Ising model on the lattice of corner-sharing octahedra, with J₁, W and h

The infinite lattice of corner-sharing octahedra consists of the integer points (x, y, z) with exactly one odd coordinate, with metric R² = x² + y² + z². Each site has a spin σ = ±1, and H = Σ J σᵢσⱼ + Σ W σᵢσⱼσₖ − Σ h σᵢ, counting each pair once, with couplings labelled by symmetry class. W acts on every image of the right triangle (−1,0,0), (1,0,0), (0,1,0) (4 per site).

class | R² | example | pairs per site
1 | 2 | (1,0,0) to (0,1,0) | 4

Bound the ground-state energy per site, E₀, for (J₁, W, h) = (3, 1, 1), (5, 3, 21) and (2, 1, 18).

With spatial averages M = ⟨σ⟩, C = ⟨σᵢσⱼ⟩ and T = ⟨σᵢσⱼσₖ⟩, the energy per site is E = 4J₁C₁ + 4WT − hM. An inequality that holds in every state of a small cluster can be averaged over all the cluster's symmetry images. That makes it a linear constraint on these moments in any configuration, periodic or not. Below, a, b, c, … are the values on a cluster's sites, in order, and brackets give the classes of their pairs. Each step adds a constraint that the last optimum violates, and minimizes E again. The steps were picked from a wider search, with the final certificate known.

For (3, 1, 1), E = −M + 12C₁ + 4T. Term by term, E ≥ −17 at the moments (M, C₁, T) = (1, −1, −1).
On the pair a (1,0,0), b (0,1,0) [in class 1], L₁ = ⟨(1−a)(1−b)⟩ = 1 − 2M + C₁ ≥ 0. It was −2 at the last optimum; now linear programming gives E ≥ −16 at (0, −1, −1).
On the equilateral triangle a (1,0,0), b (0,1,0), c (0,0,1) [all pairs in class 1], ⟨(a+b+c)²⟩ = 3 + 6C₁ ≥ 1, as the sum is odd, so L₂ = 1 + 3C₁ ≥ 0. It was −2; now E ≥ −25/3 at (1/3, −1/3, −1).
On the tetrahedron a (−1,0,0), b (1,0,0), c (0,1,0), d (0,0,1), add these lines, whose means follow the arrows:
  −(c + d) → −2M
  2cd + ac + ad + bc + bd → 6C₁
  abc + abd → 2T
Over 2⁴ states the least sum is −2, so L₃ = 1 − M + 3C₁ + T ≥ 0. It was −4/3; now E ≥ −7 at (−1, −1/3, −1).
On the sites of L₁, L₄ = ⟨(1+a)(1+b)⟩ = 1 + 2M + C₁ ≥ 0. It was −4/3; now E ≥ −37/7 at (−3/7, −1/7, −1).
On (−1,0,0), (1,0,0), (0,1,0), add:
  a + b → 2M
  ac + bc → 2C₁
  2abc → 2T
Over 2³ states the least sum is −2, so L₅ = 1 + M + C₁ + T ≥ 0. It was −4/7; now E ≥ −5 at (−1/3, −1/3, −1/3).
The certificate is E + 5 = (7/2)L₃ + L₄ + (1/2)L₅, in which no term is negative. From above, a search of periodic cells suggests σ = +1 only where y ≡ 1 mod 2 (3-site cell). Per cell 8 of 12 pairs are antiparallel, which matches the optimum, so E₀ = −5.
Relative to the ordering energy (a uniformly random configuration’s energy minus this one’s), 5, the gap went 240%, 220%, 67%, 40%, 5.7%, 0, and dropping one constraint reopens it to 67% (L₃) or 5.7% (L₅). Dropping just L₄ costs nothing. For general couplings the multipliers are (8J₁ − 4W + h)/6 on L₃, (4J₁ − 8W − h)/3 on L₄ and (28W − 8J₁ − h)/6 on L₅. Varying h alone, the proof holds for −20 ≤ h ≤ 4. Above 4 the structure is beaten by σ = −1 only where x ≡ 1 mod 2 (3-site cell), with moments (1/3, −1/3, 1/3).

For (5, 3, 21), E = −21M + 20C₁ + 12T. With L₁ to L₅, E ≥ −103/5 at (3/5, 1/5, −1).
On the sites of L₅, add:
  −(a + b) → −2M
  −(ac + bc) → −2C₁
  2abc → 2T
Over 2³ states the least sum is −2, so L₆ = 1 − M − C₁ + T ≥ 0. It was −4/5; now E ≥ −33/2 at (1/2, 0, −1/2).
On a (0,−1,0), b (−1,0,0), c (1,0,0), d (0,1,0), e (0,0,1), add:
  −3(a + b + c + d) − 4e → −16M
  2(ab + ac + ae + bd + be + cd + ce + de) → 16C₁
  2(ade + bce) + abc + abd + acd + bcd → 8T
Over 2⁵ states the least sum is −8, so L₇ = 1 − 2M + 2C₁ + T ≥ 0. It was −1/2; now E ≥ −12 at (0, 0, −1).
On the sites of L₇, add:
  −(a + b + c + d) → −4M
  2(ade + bce) + abc + abd + acd + bcd → 8T
Over 2⁵ states the least sum is −4, so L₈ = 1 − M + 2T ≥ 0. It was −1; now E ≥ −11 at (3/5, 1/5, −1/5).
The certificate is E + 11 = 10L₇ + L₈. Take σ = −1 only at (1,0,0), (0,1,0), with periods (2,2,0), (2,0,2), (0,2,2) (6-site cell). Per cell 12 of 24 pairs are antiparallel, and the moments are (1/3, 0, −1/3), so E₀ = −11.
Relative to the ordering energy, 11, the gap went 87%, 50%, 9.1%, 0, and dropping one constraint reopens it to 33% (L₇) or 9.1% (L₈). The simpler choice of σ = −1 only where x ≡ 1 mod 2 (3-site cell) has moments (1/3, −1/3, 1/3), so the certificate's nonzero term is L₈ = 4/3, and it lies 4/3 above the lower bound.

For (2, 1, 18), E = −18M + 8C₁ + 4T. With L₁ to L₈, E ≥ −10 at (3/5, 1/5, −1/5).
On the regular octahedron a (0,0,−1), b (0,−1,0), c (−1,0,0), d (1,0,0), e (0,1,0), f (0,0,1), add:
  −6(a + b + c + d + e + f) → −36M
  2(ab + ac + ad + ae + bc + bd + bf + ce + cf + de + df + ef) → 24C₁
  abe + abf + acd + acf + adf + aef + bcd + bce + bde + bef + cde + cdf → 12T
Over 2⁶ states the least sum is −16, so L₉ = 4 − 9M + 6C₁ + 3T ≥ 0. It was −4/5; now E ≥ −28/3 at (2/3, 1/3, 0).
The certificate is E + 28/3 = (9/2)L₁ + (3/2)L₆ + (5/6)L₉. Take σ = −1 only at (0,1,0), with periods (2,2,0), (2,0,2), (0,2,2) (6-site cell). Per cell 8 of 24 pairs are antiparallel, which matches the optimum, so E₀ = −28/3.
Relative to the ordering energy, 28/3, the gap went 7.1%, 0, and dropping one constraint reopens it to 21% (L₁), 7.1% (L₆) or 7.1% (L₉). As M = 2/3 − (3/4)L₁ − (1/4)L₆ + (1/12)L₉, any configuration within ε of E₀ has 2/3 − (1/6)ε ≤ M ≤ 2/3 + (1/10)ε.

The searches whose results were kept took 0.8 s.